The best order of 8 unequal ions in a linear harmonic trap

8 classical particles move on the x axis: 4 of kind A (charge q = 1, trap energy 0.5x² − 0.1x), 3 of kind B (charge q = 2, trap energy x²) and 1 of kind C (charge q = 4, trap energy 2x² − 0.4x). A pair at distance r adds qq′/r. Find the order in the ground state, and enclose its energy E₀.

Bounds, including the cost of other orders, are rounded outwards (lower ones down, upper ones up), and the closest rival's energy down and its slack up. Percentages come from the printed bounds.

In a fixed order each pair energy is convex in x′ − x, so it lies above its tangent at trial positions, a constant force qq′/r². The particles then decouple. With G the net force on one from the others and the linear term, minimizing kx²/2 − Gx, where k = q, gives E ≥ E_trial − Σ (kx − G)²/(2k) for that whole order. Take ABBBCAAA at −3.14, −2.17, −1.2, −0.29, 0.87, 1.9, 2.56, 3.32. For each later particle, a row gives the distance, the pair energy and the force on that particle.
A₁ | 0.97, 2.061856, 2.126 | 1.94, 1.030928, 0.531 | 2.85, 0.701754, 0.246 | 4.01, 0.997506, 0.249 | 5.04, 0.198413, 0.039 | 5.7, 0.175439, 0.031 | 6.46, 0.154799, 0.024
B₂ | 0.97, 4.123711, 4.251 | 1.88, 2.12766, 1.132 | 3.04, 2.631579, 0.866 | 4.07, 0.4914, 0.121 | 4.73, 0.422833, 0.089 | 5.49, 0.364299, 0.066
B₃ | 0.91, 4.395604, 4.83 | 2.07, 3.864734, 1.867 | 3.1, 0.645161, 0.208 | 3.76, 0.531915, 0.141 | 4.52, 0.442478, 0.098
B₄ | 1.16, 6.896552, 5.945 | 2.19, 0.913242, 0.417 | 2.85, 0.701754, 0.246 | 3.61, 0.554017, 0.153
C₅ | 1.03, 3.883495, 3.77 | 1.69, 2.366864, 1.401 | 2.45, 1.632653, 0.666
A₆ | 0.66, 1.515152, 2.296 | 1.42, 0.704225, 0.496
A₇ | 0.76, 1.315789, 1.731
particle | G | kx | slack
A₁ | −3.146 | −3.14 | 1.8×10⁻⁵
B₂ | −4.399 | −4.34 | 0.00087
B₃ | −2.362 | −2.4 | 0.00036
B₄ | −0.553 | −0.58 | 0.00018
C₅ | 3.49 | 3.48 | 1.3×10⁻⁵
A₆ | 1.863 | 1.9 | 0.00068
A₇ | 2.573 | 2.56 | 8.5×10⁻⁵
A₈ | 3.334 | 3.32 | 9.8×10⁻⁵
The rows' pair energies sum to 5.320695 + 10.161482 + 9.879892 + 9.065565 + 7.883012 + 2.219377 + 1.315789, and the trap adds 22.457600. The minimum for ABBBCAAA is therefore in [68.3011, 68.3035].

trial for ABBBCAAA | lower | upper | gap/E₀
equal spacing 0.9 from −2.95, matched to the equilibrium | 57 | 70 | 19%
equilibrium rounded to 0.1 | 67.61 | 68.36 | 1.1%
equilibrium rounded to 0.01 | 68.3011 | 68.3035 | 0.0035%
equilibrium rounded to 0.001 | 68.303151 | 68.303200 | 7.2×10⁻⁵%

The closest rival, BBBCAAAA, taken at −2.76, −1.68, −0.73, 0.43, 1.4, 2, 2.63, 3.38, has the unbalanced forces 0.008, 0.016, −0.087, 0.048, 0.025, −0.04, 0.053, −0.013, so it can't go below its energy less its slack, 68.3397 − 0.0049 = 68.3348. Certifying all 280 orders at their equilibria, in interval arithmetic, took 0.4 s. The table has the lowest 14 and the highest two.
rank | order | spacings | E, at least
1 | ABBBCAAA | 0.97, 0.97, 0.91, 1.16, 1.03, 0.66, 0.76 | 68.303195
2 | BBBCAAAA | 1.08, 0.95, 1.16, 0.97, 0.60, 0.63, 0.75 | 68.3394
3 | BBBACAAA | 1.07, 0.93, 0.73, 0.95, 1.02, 0.66, 0.76 | 68.439
4 | BABBCAAA | 0.86, 0.77, 0.90, 1.16, 1.03, 0.66, 0.76 | 68.513
5 | ABBCBAAA | 0.98, 0.99, 1.19, 1.16, 0.77, 0.64, 0.75 | 68.523
6 | BBABCAAA | 1.06, 0.75, 0.72, 1.15, 1.03, 0.66, 0.76 | 68.545
7 | ABBBACAA | 0.97, 0.97, 0.89, 0.72, 0.96, 1.12, 0.79 | 68.618
8 | ABBCABAA | 0.98, 0.99, 1.18, 0.96, 0.75, 0.83, 0.76 | 68.669
9 | BBACBAAA | 1.08, 0.77, 0.97, 1.15, 0.77, 0.64, 0.75 | 68.699
10 | ABBACBAA | 0.97, 0.97, 0.74, 0.95, 1.19, 0.85, 0.77 | 68.703
11 | AABBBCAA | 0.75, 0.81, 0.91, 0.89, 1.17, 1.13, 0.80 | 68.704
12 | AABBCBAA | 0.76, 0.82, 0.93, 1.16, 1.20, 0.85, 0.77 | 68.711
13 | BABCBAAA | 0.87, 0.78, 1.18, 1.15, 0.77, 0.64, 0.75 | 68.721
14 | BBCBAAAA | 1.10, 1.23, 1.13, 0.73, 0.58, 0.62, 0.74 | 68.758
279 | CAAABABB | 0.97, 0.54, 0.51, 0.65, 0.68, 0.71, 1.04 | 72.72
280 | CAAAABBB | 0.97, 0.53, 0.51, 0.50, 0.66, 0.89, 1.05 | 72.93
The first equilibrium's energy is at most 68.303196. So 68.303195 ≤ E₀ ≤ 68.303196, and the ground state is ABBBCAAA. Any other order costs at least 0.036 more, about 0.053% of E₀.